Completing the square for H₅⁴⁺ as a centred trigonal pyramid

Nucleus 1 (charge 1) is at (0,0,0); nuclei 2–4 (charge 1) are at height z = 0, 2.5 from the z axis, at azimuths 0°, 120° and 240°; nucleus 5 (charge 1) is at (0,0,3). They are held fixed. An electron in ℝ³, at distances r₁, …, r₅ from them, has H = −½Δ − 1/r₁ − … − 1/r₅ in atomic units. We bound its ground energy E from below by an inequality that holds point by point.

Bounds are rounded outwards (lower ones down, upper ones up). Gaps, and the percentages of them closed, come from the printed numbers.

For any real vector field F, ‖∇ψ + Fψ‖² ≥ 0 shows that E is at least the infimum of W = V + ½div F − ½|F|², V being H's potential. With unit vectors uᵢ pointing away from the nuclei, div uᵢ = 2/rᵢ. So F = u₁ + u₂ + u₃ + u₄ + u₅ cancels V exactly, but reaches |F| = 5 far away and proves only E ≥ −12.5.

The point group C₃v makes the sites within {2–4} equivalent. The distances are
site | to 1 | to 2 | to 3 | to 4 | to 5
1 | 0 | 2.5 | 2.5 | 2.5 | 3
2 | 2.5 | 0 | 4.33 | 4.33 | 3.91
5 | 3 | 3.91 | 3.91 | 3.91 | 0

Keep those cusps but let F = Σ fᵢuᵢ weaken with tᵢ = rᵢ/(rᵢ + 3). Then V + ½div F = Σ [(fᵢ − Zᵢ)/rᵢ + ½uᵢ·∇fᵢ], Zᵢ being the charges. Tuning the coefficients, and then searching among round ones nearby, gives
f₁ = 1 − t₁ + 0.2t₁² + 2.3t₁(t₂+t₃+t₄) + 1.1t₁t₅,
f₂ = 1 − 2.9t₂ − 3t₂² + 0.9t₂t₁ + 0.6t₂(t₃+t₄) + 0.9t₂t₅,
f₅ = 1 − 1.3t₅ − 1.5t₅² + 0.9t₅t₁ + 0.1t₅(t₂+t₃+t₄),
and the others by symmetry. Far away every t is 1, so Σ fᵢ = 8.2 + 3×(−1.9) + (−0.6) = 1.9 and W = −1.805. At some nearer points, in floating point, with W from the two rounded columns before it:
point | all tᵢ | all fᵢ | V + ½div F | ½F² | W
centroid | 0.17 0.46 0.46 0.46 0.44 | 1.45 −0.47 −0.47 −0.47 0.25 | −1.796 | 0.378 | −2.174
midway 1–2 | 0.29 0.29 0.52 0.52 0.52 | 1.80 0.29 −0.70 −0.70 0.13 | −1.731 | 0.130 | −1.861
midway 1–5 | 0.33 0.49 0.49 0.49 0.33 | 1.94 −0.57 −0.57 −0.57 0.55 | −1.818 | 0.132 | −1.950
midway 2–5 | 0.39 0.39 0.55 0.55 0.39 | 2.16 −0.07 −0.79 −0.79 0.45 | −1.650 | 0.380 | −2.030
midway 2–3 | 0.29 0.42 0.42 0.56 0.52 | 1.83 −0.19 −0.19 −0.85 0.13 | −1.610 | 0.541 | −2.151
At a nucleus W stays finite, but can depend on the direction of approach: −2.10 ± 0.03 at 1, −2.03 ± 0.14 at 2 and −2.09 ± 0.001 at 5. The lowest value that a search finds is −2.187, at the distances 1.3, 3.7, 2.3, 2.3, 2.6 from the nuclei. Points prove nothing between them, so interval arithmetic covers space, up to symmetry, with about 70000 boxes, and proves W ≥ −2.19 in all of them and beyond. Hence E ≥ −2.19.

W is concave in the coefficients, so tuning them is a convex problem. The proved floors below come from unrounded coefficients, tuned with a penalty on their size and a margin far away to spare boxes; the last column is the optimum without those, on sample points and uncertified. If ten million boxes give no proof, the penalty is raised, and the table counts only the last try. Gaps are measured from the top of −2.0542 ≤ E ≤ −2.0516, which 16 Sturmian shells give in 1.9 s.
terms in fᵢ | coefficients | E ≥ | gap/(−E) | boxes | time | optimum
tᵢ | 3 | −3.1 | 51% | 2000 | 0.2 s | −3.06
up to tᵢ² | 6 | −2.77 | 35% | 300000 | 0.5 s | −2.74
up to tᵢ⁴ | 12 | −2.27 | 11% | 200000 | 0.5 s | −2.25
up to tᵢ², tᵢtⱼ | 13 | −2.146 | 4.6% | 700000 | 2.7 s | −2.143
up to tᵢ³, tᵢtⱼ | 16 | −2.127 | 3.7% | 300000 | 1.5 s | −2.114
up to tᵢ⁴, tᵢtⱼ, tᵢ²tⱼ, tᵢtⱼ² | 33 | −2.097 | 2.2% | 4000000 | 11 s | −2.064

From the optimum −2.74, two more powers of tᵢ close 71% of the gap, and the products tᵢtⱼ instead close 87%. Leaving out one product and its symmetric partners lowers the optimum −2.143 to −2.182 for t₁t₂ (2.5 apart), but widens the fourth row's optimal gap by under a fifth for t₁t₅ (3 apart), t₂t₃ (4.33 apart) or t₂t₅ (3.91 apart).